Testing the pair occupations of four fermion modes

Let pᵢ = ⟨nᵢ⟩ and pᵢⱼ = ⟨nᵢnⱼ⟩, in percent. Does any state, with any mixture of particle numbers, have these values?
  (a) p₁ = 55, p₂ = 40, p₃ = 40, p₄ = 50, p₁₂ = 15, p₁₃ = 35, p₁₄ = 5, p₂₃ = 20, p₂₄ = 25, p₃₄ = 10
  (b) p₁ = 65, p₂ = 55, p₃ = 40, p₄ = 55, p₁₂ = 30, p₁₃ = 35, p₁₄ = 25, p₂₃ = 30, p₂₄ = 20, p₃₄ = 25
  (c) p₁ = 58, p₂ = 46, p₃ = 34, p₄ = 24, p₁₂ = 18, p₁₃ = 34, p₁₄ = 10, p₂₃ = 10, p₂₄ = 24, p₃₄ = 10
  (d) p₁ = 45, p₂ = 50, p₃ = 40, p₄ = 55, p₁₂ = 25, p₁₃ = 0, p₁₄ = 20, p₂₃ = 15, p₂₄ = 10, p₃₄ = 25

(a) A two-body density matrix must obey the N-representability conditions D, G and Q. Their diagonal parts say that a pair's four outcomes have nonnegative probabilities, pᵢⱼ, pᵢ − pᵢⱼ, pⱼ − pᵢⱼ and 100 − pᵢ − pⱼ + pᵢⱼ:
modes | both | first only | second only | neither
1 2 | 15 | 40 | 25 | 20
1 3 | 35 | 20 | 5 | 40
1 4 | 5 | 50 | 45 | 0
2 3 | 20 | 20 | 20 | 40
2 4 | 25 | 15 | 25 | 35
3 4 | 10 | 30 | 40 | 20
For three modes, the unknown ⟨nᵢnⱼnₖ⟩ cancels between opposite outcomes. All three agree with probability 100 − pᵢ − pⱼ − pₖ + pᵢⱼ + pᵢₖ + pⱼₖ (the T1 condition), and i alone differs with pᵢ − pᵢⱼ − pᵢₖ + pⱼₖ (T2):
modes | agree | each alone differs
1 2 3 | 35 | 25, 40, 0
1 2 4 | 0 | 60, 5, 35
1 3 4 | 5 | 25, 0, 70
2 3 4 | 25 | 5, 35, 35

All pass, and a mixture of occupations has these values: 20% 0001, 20% 0101, 5% 0111, 20% 1000, 15% 1010, 5% 1011, 15% 1110.

(b) For pairs:
modes | both | first only | second only | neither
1 2 | 30 | 35 | 25 | 10
1 3 | 35 | 30 | 5 | 30
1 4 | 25 | 40 | 30 | 5
2 3 | 30 | 25 | 10 | 35
2 4 | 20 | 35 | 35 | 10
3 4 | 25 | 15 | 30 | 30
For triples:
modes | agree | each alone differs
1 2 3 | 35 | 30, 30, 5
1 2 4 | 0 | 30, 30, 40
1 3 4 | 25 | 30, 5, 40
2 3 4 | 25 | 30, 5, 40

All pass. But X = n₁ + n₂ − n₃ + n₄ − 1 is a whole number, so X(X − 1)/2 ≥ 0. As n² = n, its mean in percent would be
  100 − p₁ − p₂ + 2p₃ − p₄ + p₁₂ − p₁₃ + p₁₄ − p₂₃ + p₂₄ − p₃₄ = 100 − 65 − 55 + 80 − 55 + 30 − 35 + 25 − 30 + 20 − 25 = −10,
so no state has these values.

(c) For pairs:
modes | both | first only | second only | neither
1 2 | 18 | 40 | 28 | 14
1 3 | 34 | 24 | 0 | 42
1 4 | 10 | 48 | 14 | 28
2 3 | 10 | 36 | 24 | 30
2 4 | 24 | 22 | 0 | 54
3 4 | 10 | 24 | 14 | 52
For triples:
modes | agree | each alone differs
1 2 3 | 24 | 16, 52, 8
1 2 4 | 24 | 54, 14, 8
1 3 4 | 38 | 24, 0, 38
2 3 4 | 40 | 22, 38, 0

All pass, and a mixture of occupations has these values: 14% 0000, 14% 0100, 14% 0101, 16% 1000, 24% 1010, 8% 1100, 10% 1111.

(d) For pairs:
modes | both | first only | second only | neither
1 2 | 25 | 20 | 25 | 30
1 3 | 0 | 45 | 40 | 15
1 4 | 20 | 25 | 35 | 20
2 3 | 15 | 35 | 25 | 25
2 4 | 10 | 40 | 45 | 5
3 4 | 25 | 15 | 30 | 30
For triples:
modes | agree | each alone differs
1 2 3 | 5 | 35, 10, 50
1 2 4 | 5 | 10, 35, 50
1 3 4 | 5 | 50, 35, 10
2 3 4 | 5 | 50, 10, 35

All pass, and a mixture of occupations has these values: 5% 0000, 25% 0011, 10% 0101, 15% 0110, 20% 1001, 25% 1100.